Three-index conditions on a few orbitals: 1H-tetrazole (CH₂N₄) with N4–H2 at 1.7 Å, (8e, 8o)

The model geometry is planar Cs, with these bond lengths in Å: C–N1 1.30; C–N4 1.35; N1–N2 1.33; N2–N3 1.26; N3–N4 1.34; C–H1 1.07; N4–H2 1.01. Angles: N1–C–N4 108°, N3–N4–C 107°, H1–C–N4 125°, H2–N4–C 131°. From there N4–H2 is set to 1.7 Å, the pieces moving rigidly. H is the Coulomb Hamiltonian of 8 electrons in the 8 natural orbitals of a ¹A′ CASSCF/6-31G solution, with 14 inner orbitals (12 a′, 2 a″) kept full. This finite model is defined by its integrals in double precision, and its lower bounds say nothing about the continuum.

Orbitals (Cs labels; main atomic weights):
1 (a′): σ(C–H1); H1 1s 31%, C 2p 28%, C 2s 26%
2 (a′): σ(C–N4); C 2p 40%, N4 2p 30%
3 (a″): π(C–N4); N4 2p 71%, C 2p 18%
4 (a′): σ(N4–H2); N4 2p 48%, H2 1s 36%
5 (a′): σ*(N4–H2); H2 1s 62%, N4 2p 25%
6 (a″): π*(C–N, N–N); C 2p 34%, N4 2p 22%, N3 2p 16%, non-valence 17%
7 (a′): σ*(C–N4); C 2s 27%, N4 2p 26%, C 2p 26%
8 (a′): σ*(C–H1); H1 1s 49%, C 2p 35%

The determinant Φ with occupations |22220000⟩ lies at −256.4286 hartree. E is H's lowest singlet eigenvalue, in millihartree (mEh) from there, and −E will be called the correlation energy. On which orbitals must T1 and T2′ be imposed to mend the DQG lower bound?

Energy bounds are rounded outwards (lower ones down, upper ones up). The gaps and percentages that follow come from the printed numbers.

⟨H⟩ is linear in the one- and two-electron density matrices (the moments), so its minimum under conditions that every state obeys is a lower bound, here certified in interval arithmetic. The minimizing moments are called the optimum. With annihilators a, occupations n = a†a and their total N, ⟨B†B⟩ ≥ 0 for any linear combination B of monomials aa (D), a†a† (Q) or a†a (G). For aaa (T1) or a†aa (T2), the three-electron terms cancel in ⟨B†B + BB†⟩ ≥ 0. T2′ is ⟨B†B + CC†⟩ ≥ 0, where C is of type a†aa and B adds single annihilators to it. The moments are spin-invariant, and obey the sum rules ⟨X(N − 8)⟩ = ⟨XS_z⟩ = 0 for X = 1 or a†a.

Full CI (924 ¹A′ functions) gives a state Ψ with the leading weights |22220000⟩ 0.910, |22202000⟩ 0.046, |22020200⟩ 0.0096, |22111100⟩ 0.0072, |21120110⟩ 0.0058, |20220020⟩ 0.0023 and occupations 1.984, 1.977, 1.961, 1.893, 0.108, 0.039, 0.023, 0.016. Ψ proves E ≤ −127.914 and is numerically exact, so a lower bound's gap to that is its own slack. DQG gives E ≥ −137.30 in 0.6 s, a gap of 9.386 mEh, or 7.3% of the correlation energy.

Restricted to k orbitals, T1 and T2′ are matrices with one row for each operator, or k(2k² − k + 1) spin-adapted rows. The DQG optimum, with (uncertified) occupations 1.981, 1.975, 1.950, 1.887, 0.118, 0.045, 0.025, 0.019, violates them by over 10⁻⁵ on 6 of the 28 pairs, 40 of the 56 triples and 66 of the 70 quadruples of orbitals. An eigenvalue is the least value of a condition's mean square over B with coefficients of norm 1. Each line below adds the conditions on one of the most violated sets to DQG, or on all sets of a size at once, as separate matrices.
orbitals | rows | lowest eigenvalue | E ≥ | DQG gap closed
{4,6} | 14 | −0.0023 | −137.29 | 0.1%
{4,5} | 14 | −0.0015 | −137.20 | 1.1%
{4,6,7} | 48 | −0.0028 | −137.29 | 0.1%
{2,4,6} | 48 | −0.0027 | −137.29 | 0.1%
{4,6,8} | 48 | −0.0026 | −137.29 | 0.1%
{3,4,5,6} | 116 | −0.0078 | −136.12 | 13%
{2,4,5,7} | 116 | −0.0051 | −136.65 | 6.9%
{3,4,6,7} | 116 | −0.0038 | −137.16 | 1.5%
{3,4,6,8} | 116 | −0.0035 | −137.24 | 0.6%
all pairs | 392 | – | −137.18 | 1.3%
all triples | 2688 | – | −136.80 | 5.3%
all quadruples | 8120 | – | −134.64 | 28%

Now grow the best of those quadruples, 3 [π(C–N4)], 4 [σ(N4–H2)], 5 [σ*(N4–H2)] and 6 [π*(C–N, N–N)], by adding each time the orbital that exposes the lowest eigenvalue. The DQG optimum violates T1 on the set. For B = a₅↓a₅↑a₄↑ (braces are anticommutators), {B†, B} = n₄↑n₅↑n₅↓ + (1−n₄↑)(1−n₅↑)(1−n₅↓) = 1 − n₄↑ − n₅↑ − n₅↓ + n₄↑n₅↑ + n₄↑n₅↓ + n₅↑n₅↓ has the mean 0.0009 in Ψ, but −0.0015 in that optimum.
The DQG optimum violates T2′ on the set. Take B₁ = a†₃↓a₆↑a₄↑ and B₂ = a†₄↓a₅↑a₄↑.
rounded mean of | Ψ | DQG
{B₁†, B₁} = (1−n₃↓)n₄↑n₆↑ + n₃↓(1−n₄↑)(1−n₆↑) = n₃↓ − n₃↓n₄↑ − n₃↓n₆↑ + n₄↑n₆↑ | 0.0585 | 0.0586
{B₂†, B₂} = n₄↑(1−n₄↓)n₅↑ + (1−n₄↑)n₄↓(1−n₅↑) | 0.0024 | 0.0006
{B₁†, B₂} = −[n₄↑ + (1−n₄↑)]a†₄↓a†₆↑a₅↑a₃↓ = −a†₄↓a†₆↑a₅↑a₃↓ | 0.0095 | 0.0139
In the last column the cross term's size exceeds the Cauchy–Schwarz limit √(0.0586×0.0006) = 0.0059. For B = B₁ − 3B₂, ⟨B†B + BB†⟩ = 0.0586 + 9×0.0006 − 6×0.0139 = −0.0194, against 0.0231 in Ψ. With 116 rows on {3,4,5,6} (0.7 s), E ≥ −136.12: 13% of the DQG gap is closed.

Adding orbital 1, 2, 7 or 8 would expose an eigenvalue of −0.0022, −0.0045, −0.0034 or −0.0022, so 2 [σ(C–N4)] is next. The previous optimum violates T1 on the enlarged set. Take B₁ = a₆↑a₃↑a₂↑ and B₂ = a₆↑a₄↑a₃↑.
rounded mean of | Ψ | optimum
{B₁†, B₁} = n₂↑n₃↑n₆↑ + (1−n₂↑)(1−n₃↑)(1−n₆↑) = 1 − n₂↑ − n₃↑ − n₆↑ + n₂↑n₃↑ + n₂↑n₆↑ + n₃↑n₆↑ | 0.00115 | 0.00117
{B₂†, B₂} = n₃↑n₄↑n₆↑ + (1−n₃↑)(1−n₄↑)(1−n₆↑) | 0.00060 | 0.00011
{B₁†, B₂} = −[n₃↑n₆↑ − (1−n₃↑)(1−n₆↑)]a†₂↑a₄↑ = (1 − n₃↑ − n₆↑)a†₂↑a₄↑ | −0.00028 | −0.00089
In the last column the cross term's size exceeds the Cauchy–Schwarz limit √(0.00117×0.00011) = 0.00036. For B = B₁ + B₂, ⟨B†B + BB†⟩ = 0.00117 + 0.00011 − 2×0.00089 = −0.00050, against 0.00119 in Ψ.
The previous optimum violates T2′ on the enlarged set. Take B₁ = a†₅↓a₅↑a₃↑, B₂ = a†₂↓a₃↑a₂↑ and B₃ = a†₆↓a₆↑a₃↑.
rounded mean of | Ψ | optimum
{B₁†, B₁} = n₃↑n₅↑(1−n₅↓) + (1−n₃↑)(1−n₅↑)n₅↓ = n₅↓ + n₃↑n₅↑ − n₃↑n₅↓ − n₅↑n₅↓ | 0.00646 | 0.00785
{B₂†, B₂} = n₂↑(1−n₂↓)n₃↑ + (1−n₂↑)n₂↓(1−n₃↑) | 0.00540 | 0.00366
{B₃†, B₃} = n₃↑n₆↑(1−n₆↓) + (1−n₃↑)(1−n₆↑)n₆↓ | 0.00261 | 0.00323
{B₁†, B₂} = −[n₃↑ + (1−n₃↑)]a†₂↓a†₅↑a₅↓a₂↑ = −a†₂↓a†₅↑a₅↓a₂↑ | −0.00026 | −0.00136
{B₁†, B₃} = [n₃↑ + (1−n₃↑)]a†₅↑a†₆↓a₆↑a₅↓ = a†₅↑a†₆↓a₆↑a₅↓ | −0.00307 | −0.00457
{B₂†, B₃} = −[n₃↑ + (1−n₃↑)]a†₂↑a†₆↓a₆↑a₂↓ = −a†₂↑a†₆↓a₆↑a₂↓ | −0.00098 | −0.00104
For B = 2B₁ + B₂ + 3B₃, the last column gives ⟨B†B + BB†⟩ = 4×0.00785 + 0.00366 + 9×0.00323 − 4×0.00136 − 12×0.00457 − 6×0.00104 = −0.00239, against 0.01097 in Ψ. With 230 rows on {2,3,4,5,6} (1.4 s), E ≥ −135.58: 18% of the DQG gap is closed.

Adding orbital 1, 7 or 8 would expose an eigenvalue of −0.0042, −0.0053 or −0.0027, so 7 [σ*(C–N4)] is next. The previous optimum violates T1 on the enlarged set. Take B₁ = a₇↑a₅↓a₅↑, B₂ = a₇↑a₄↓a₄↑ and B₃ = a₅↑a₄↓a₂↑.
rounded mean of | Ψ | optimum
{B₁†, B₁} = n₅↑n₅↓n₇↑ + (1−n₅↑)(1−n₅↓)(1−n₇↑) = 1 − n₅↑ − n₅↓ − n₇↑ + n₅↑n₅↓ + n₅↑n₇↑ + n₅↓n₇↑ | 0.9321 | 0.9333
{B₂†, B₂} = n₄↑n₄↓n₇↑ + (1−n₄↑)(1−n₄↓)(1−n₇↑) | 0.0567 | 0.0542
{B₃†, B₃} = n₂↑n₄↓n₅↑ + (1−n₂↑)(1−n₄↓)(1−n₅↑) | 0.0048 | 0.0048
{B₁†, B₂} = [n₇↑ + (1−n₇↑)]a†₅↑a†₅↓a₄↓a₄↑ = a†₅↑a†₅↓a₄↓a₄↑ | −0.2127 | −0.2156
{B₁†, B₃} = [n₅↑ + (1−n₅↑)]a†₅↓a†₇↑a₄↓a₂↑ = a†₅↓a†₇↑a₄↓a₂↑ | 0.0248 | 0.0309
{B₂†, B₃} = [n₄↓ + (1−n₄↓)]a†₄↑a†₇↑a₅↑a₂↑ = a†₄↑a†₇↑a₅↑a₂↑ | −0.0095 | −0.0121
For B = B₁ + 5B₂ + 5B₃, the last column gives ⟨B†B + BB†⟩ = 0.9333 + 25×0.0542 + 25×0.0048 − 10×0.2156 + 10×0.0309 − 50×0.0121 = −0.0437, against 0.1156 in Ψ.
The previous optimum violates T2′ on the enlarged set. Take B₁ = a†₂↓a₇↑a₃↑ and B₂ = a†₇↓a₇↑a₆↑.
rounded mean of | Ψ | optimum
{B₁†, B₁} = (1−n₂↓)n₃↑n₇↑ + n₂↓(1−n₃↑)(1−n₇↑) = n₂↓ − n₂↓n₃↑ − n₂↓n₇↑ + n₃↑n₇↑ | 0.0187 | 0.0205
{B₂†, B₂} = n₆↑n₇↑(1−n₇↓) + (1−n₆↑)(1−n₇↑)n₇↓ | 0.0049 | 0.0024
{B₁†, B₂} = [n₇↑ + (1−n₇↑)]a†₃↑a†₇↓a₆↑a₂↓ = a†₃↑a†₇↓a₆↑a₂↓ | −0.0064 | −0.0076
In the last column the cross term's size exceeds the Cauchy–Schwarz limit √(0.0205×0.0024) = 0.0070. For B = B₁ + 3B₂, ⟨B†B + BB†⟩ = 0.0205 + 9×0.0024 − 6×0.0076 = −0.0035, against 0.0244 in Ψ. With 402 rows on {2,3,4,5,6,7} (1.5 s), E ≥ −134.39: 31% of the DQG gap is closed.

Adding orbital 1 or 8 would expose an eigenvalue of −0.0050 or −0.0042, so 1 [σ(C–H1)] is next. With 644 rows on {1,2,3,4,5,6,7} (3.3 s), E ≥ −132.28: 53% of the DQG gap is closed.

Orbital 8 [σ*(C–H1)] comes last. With 968 rows on {1,2,3,4,5,6,7,8} (7.7 s), E ≥ −128.372: 95% of the DQG gap is closed, and 0.458 mEh (0.36% of the correlation energy) is left.

Leaving one orbital out loses part of the full gain, from DQG to T1 and T2′ on all orbitals:
orbital | occupation in Ψ | E ≥ | share of the full gain lost
1 [σ(C–H1)] | 1.984 | −133.12 | 53%
2 [σ(C–N4)] | 1.977 | −133.82 | 61%
3 [π(C–N4)] | 1.961 | −132.76 | 49%
4 [σ(N4–H2)] | 1.893 | −133.68 | 59%
5 [σ*(N4–H2)] | 0.108 | −133.29 | 55%
6 [π*(C–N, N–N)] | 0.039 | −132.77 | 49%
7 [σ*(C–N4)] | 0.023 | −133.82 | 61%
8 [σ*(C–H1)] | 0.016 | −132.28 | 44%

So 7 of the 8 orbitals, with 67% of the rows, bring 56% of what all 8 gain.